Temple's bound for LiHeH₄⁸⁺ as a piece of the diamond lattice

Nuclei 1–6, of charges 1, 1, 3, 1, 2, 1, are fixed at (0,0,0), (0,2,2), (1,1,1), (2,2,0), (3,3,1) and (4,4,0), in units of 0.8/√3. An electron in ℝ³, at distances r₁, …, r₆ from them, has H = −½Δ − 1/r₁ − 1/r₂ − 3/r₃ − 1/r₄ − 2/r₅ − 1/r₆ in atomic units. We enclose its ground energy E from a trial function's mean ⟨H⟩ and variance σ².

Bounds are rounded outwards (lower ones down, upper ones up), and gaps come from the printed numbers. Each basis's ⟨H⟩ and Eckart's numerator are rounded up, and ρ and Eckart's denominator down.

The point group is C₁, and no two sites are equivalent. The distances, which the sums use unrounded, are
site | to 1 | to 2 | to 3 | to 4 | to 5 | to 6 | others' charge/distance, summed | ⟨H⟩ in its 1s orbital
1 | 0 | 1.31 | 0.8 | 1.31 | 2.01 | 2.61 | 6.66 | −5.47
2 | 1.31 | 0 | 0.8 | 1.31 | 1.53 | 2.26 | 7.03 | −5.74
3 | 0.8 | 0.8 | 0 | 0.8 | 1.31 | 2.01 | 5.78 | −10.2
4 | 1.31 | 1.31 | 0.8 | 0 | 0.8 | 1.31 | 8.55 | −6.39
5 | 2.01 | 1.53 | 1.31 | 0.8 | 0 | 0.8 | 5.95 | −7.63
6 | 2.61 | 2.26 | 2.01 | 1.31 | 0.8 | 0 | 5.58 | −4.94

If ρ is at most the next level, then ⟨(H−E)(H−ρ)⟩ ≥ 0, so E ≥ ⟨H⟩ − σ²/(ρ − ⟨H⟩) once ⟨H⟩ < ρ. Birman–Schwinger with N Sturmian shells on each of the 6 sites and a bounded tail certifies these floors under the first three levels:
N | lowest | second | third | time
2 | −12.9 | −9.91 | −7.62 | 30 ms
4 | −10.8 | −8.01 | −6.04 | 60 ms
6 | −10.5 | −7.80 | −5.92 | 0.3 s
8 | −10.40 | −7.751 | −5.901 | 2.0 s
So take ρ = −7.76.

As a first trial function u, add up
−e^(−r₁²) + e^(−8r₁²);
e^(−8r₂²);
3e^(−r₃²) + 10e^(−8r₃²);
e^(−8r₄²);
e^(−8r₅²).
With T = −½Δ and V = T − H, normalized u has ⟨T⟩ = 4.81, ⟨V⟩ = 14.66, ‖Tu‖² = 71.1, 2⟨Tu,Vu⟩ = 223.3 and ⟨V²⟩ = 282.2. So ⟨H⟩ is in [−9.85, −9.84] and σ² = ‖Hu‖² − ⟨H⟩² ≈ 71.1 − 223.3 + 282.2 − 97.0, from unrounded integrals, is at most 33.1, which gives E ≥ −9.85 − 33.1/2.08 ≥ −25.8.

Now give each site Gaussians with exponents 0.2×2.5ʲ, j = 0–31 for s, 1–10 for p, 1–6 for d and 2–4 for f; the interval integrals take 14 s. Temple uses the Ritz vector, and Lehmann's bound is Temple's maximized over the basis, which grows in j or in angular momentum, whichever gives the smaller σ². The split is the percentage of σ² within 0.04 of a site, from 0.04 to 0.4, and beyond 0.4 (uncertified).
basis | size | ⟨H⟩ | σ² ≤ | split | Temple | Lehmann | its gap/(−E)
s, j≤3 | 24 | −9.868 | 21.0 | 37/54/9 | −19.84 | −16.45 | 64%
s, j≤6 | 42 | −10.27 | 15.6 | 85/14/1 | −16.5 | −13.9 | 35%
s, j≤10 | 66 | −10.29 | 3.44 | 89/5/6 | −11.7 | −11.4 | 11%
s, j≤15 | 96 | −10.292 | 0.682 | 47/22/31 | −10.57 | −10.55 | 2.5%
sp, j≤15 | 276 | −10.325 | 0.343 | 93/3/4 | −10.46 | −10.45 | 1.2%
sp, j≤20 | 306 | −10.3255 | 0.0578 | 56/18/26 | −10.349 | −10.347 | 0.21%
sp, j≤25 | 336 | −10.32557 | 0.0289 | 12/35/53 | −10.3369 | −10.3354 | 0.095%
spd, j≤25 | 516 | −10.32652 | 0.00518 | 65/16/19 | −10.3286 | −10.3285 | 0.019%
spd, j≤31 | 552 | −10.326525 | 0.00212 | 14/40/46 | −10.32736 | −10.32724 | 0.0069%
spdf, j≤31 | 678 | −10.326558 | 0.000547 | 46/26/28 | −10.32678 | −10.32674 | 0.0018%
In the last row Temple's bound is 0.000547/2.57 ≈ 0.00021 under ⟨H⟩, and beats the Sturmian floor −10.40.

Raising the top exponent from 186265 to 1.8×10⁷ divides σ² by 5.9 and lifts Temple's bound by 0.11, while the unrounded ⟨H⟩ moves by 6×10⁻⁸. A missing cusp costs variance in proportion to (charge × ψ)² at the site. The best ψ has |ψ| = 0.31 at {1}, |ψ| = 0.36 at {2}, |ψ| = 2.9 at {3}, |ψ| = 0.53 at {4}, |ψ| = 0.30 at {5} and |ψ| = 0.033 at {6}, which, counting every site, predicts shares of <1%, <1%, 99%, <1%, <1% and <1%; within 0.04 of the sites, the row sp, j≤15 has <1%, <1%, 99%, <1%, <1% and <1%. In the row s, j≤6, Lehmann's vector cuts Temple's error, measured from −10.326558, 1.7-fold although only 70% of it is the wanted state; 25% is the last row's second Ritz state, at −7.71.

Leaving out some of the 678 functions moves the two unrounded bounds as follows:
left out | ⟨H⟩ rises by | Lehmann falls by
j>10 | 6.0×10⁻⁵ | 0.72
exponents up to 0.5 | 1.1×10⁻⁵ | 5.0×10⁻⁵
p | 0.0010 | 0.015
d | 0.00033 | 0.0037
f | 3.2×10⁻⁵ | 0.00050
those on {1} | 0.00099 | 0.019
those on {2} | 0.0013 | 0.030
those on {3} | 0.40 | 0.52
those on {4} | 0.0028 | 0.023
those on {5} | 0.0030 | 0.0023
those on {6} | 1.3×10⁻⁵ | 0.00017

With ρ = −9.91 from N = 2, Temple's last gap would be 0.0013 in place of 0.00021. Lehmann's method with two levels under ρ = −5.91 gives E ≥ −10.32666. Its floor for the second level, with the second Ritz value, puts that level in [−7.71331, −7.71319], which is [2.61324, 2.61347] above E. By Eckart's inequality, at most (⟨H⟩ − E)/(ρ − E) ≤ 0.00011/2.56 ≤ 4.3×10⁻⁵ of the last Ritz vector's squared norm lies outside the true state. Altogether −10.32666 ≤ E ≤ −10.326558.